Barta's bound for the XY model on a 13-site fragment of the body-centred cubic lattice

For 13 spins 1/2, H = Σ (SᵢˣSⱼˣ + SᵢʸSⱼʸ) over 24 bonds: 1–2, 1–3, 1–4, 2–5, 2–7, 2–8, 3–6, 3–7, 3–9, 4–7, 4–8, 4–9, 5–10, 5–11, 6–10, 6–12, 7–10, 7–11, 7–12, 8–11, 9–12, 10–13, 11–13, 12–13. Bound the lowest energy E with total Sᶻ = 1/2, and the step from E to the lowest energy with Sᶻ = 3/2.

Bounds are rounded outwards (lower ones down, upper ones up) unless marked “about”, and the stars' minima are rounded down. Errors and the step's range come from the printed bounds.

Rotating the sublattice {2,3,4,10,11,12} by π about z (Marshall) makes every exchange element −1/2, so E ≥ min Hψ/ψ for any ψ > 0 on the 1716 configurations with 6 spins down. If a counts antiparallel bonds, ψ = 1 has Hψ/ψ = −0.5a. As a is at most 24 and averages 24×2×6×7/(13×12) = 168/13, −12 ≤ E ≤ −6.461.

Take ψ = tᵃ with t = 1.09. Exchanging an antiparallel bond's spins adds −½t^(the change in a) to the diagonal energy. The worst configuration at each a:
a | configurations | down spins of the worst | Hψ/ψ
24 | 1 | {2,3,4,10,11,12} | −½(18t⁻⁵ + 6t⁻⁸) ≥ −7.355
21 | 6 | {1,5…9} | −½(6t⁻³ + 9t⁻⁵ + 3t⁻⁶ + 3t⁻⁸) ≥ −6.889
19 | 18 | {2,3,4,6,10,11} | −½(t⁵ + 2t⁻¹ + 4t⁻³ + 2t⁻⁴ + 7t⁻⁵ + 3t⁻⁶) ≥ −7.109
18 | 25 | {2,4,6,9,10,11} | −½(4t + 2t⁻¹ + 2t⁻² + 4t⁻³ + 2t⁻⁴ + 4t⁻⁵) ≥ −7.492
17 | 36 | {1,2,6,9,10,11} | −½(2t + 2 + 6t⁻¹ + t⁻² + 5t⁻³ + t⁻⁵) ≥ −7.519
16 | 126 | {1,6,8,9,10,11} | −½(2t² + 2t + 8t⁻¹ + 4t⁻³) ≥ −7.493
15 | 134 | {1,4,5,6,11,12} | −½(6t + 3 + 6t⁻¹) ≥ −7.523
14 | 243 | {3…7,11} | −½(t³ + 2t² + 5t + 1 + 5t⁻¹) ≥ −7.355
13 | 384 | {1,3,4,7,10,11} | −½(t⁶ + t⁴ + t³ + 4t + 6t⁻¹) ≥ −7.125
12 | 321 | {4,5,6,8,9,10} | −½(2t⁴ + 2t³ + 8t) ≥ −7.067
11 | 234 | {1,2,4,5,6,10} | −½(t⁵ + 3t³ + 2t² + 3t + 1 + t⁻¹) ≥ −6.494
10 | 114 | {1,2,3,5,7,10} | −½(t⁵ + t⁴ + 4t³ + 2t² + 2t) ≥ −6.344
9 | 50 | {1,2,3,5,6,10} | −½(3t⁵ + 3t³ + 3t²) ≥ −6.033
8 | 18 | {1,2,4,5,8,9} | −½(2t⁶ + 4t³ + 2t) ≥ −5.358
7 | 6 | {1,2,3,4,8,9} | −½(2t⁵ + t⁴ + 2t³ + 2t²) ≥ −4.728
So E ≥ −7.523. Raising t worsens the row a = 15, and lowering it a = 17. Numerically, those values of a hold 13% and 4.3% of the true state's weight.

For comparison, a star of d bonds with Sᶻ = m has its lowest level at −Δ/4 − ½√((d+1)²/4 + (Δ² − 1)m²) if |m| ≤ (d − 1)/2, where Δ = 0 is the zz coupling. Its polarized states, at Δd/4, lie higher. H is the sum of the stars of 4 bonds around {2,3,4,10,11,12}, with the minima −½√(2.5² − 1×0.5²), so E ≥ −6×1.225 = −7.35.

The eigenvector certifies −6.81115 ≤ E ≤ −6.81114. Barta's and Rayleigh's bounds, each optimized, with parameters counted after symmetry and errors relative to that upper end:
  tᵃ (1 parameter): −7.523 (10%) and −6.749 (0.91%)
  a factor per bond and site (5 parameters): −7.272 (6.8%) and −6.771 (0.59%)
  + pairs at distance 2 (10 parameters): −7.005 (2.8%) and −6.8082 (0.043%)
  + all pairs (11 parameters): −6.941 (1.9%) and −6.8087 (0.036%)
Rayleigh's best t is about 1.118, and at its unrounded value Barta's bound is about −7.55.

With 5 spins down, such functions give [−6.595, −6.4725]. So by them alone the step lies between −6.595 + 6.8087 = 0.2137 and −6.4725 + 6.941 = 0.4685. That sector's eigenvector certifies [−6.47413, −6.47412], and the two eigenvectors narrow the difference to [0.33701, 0.33703].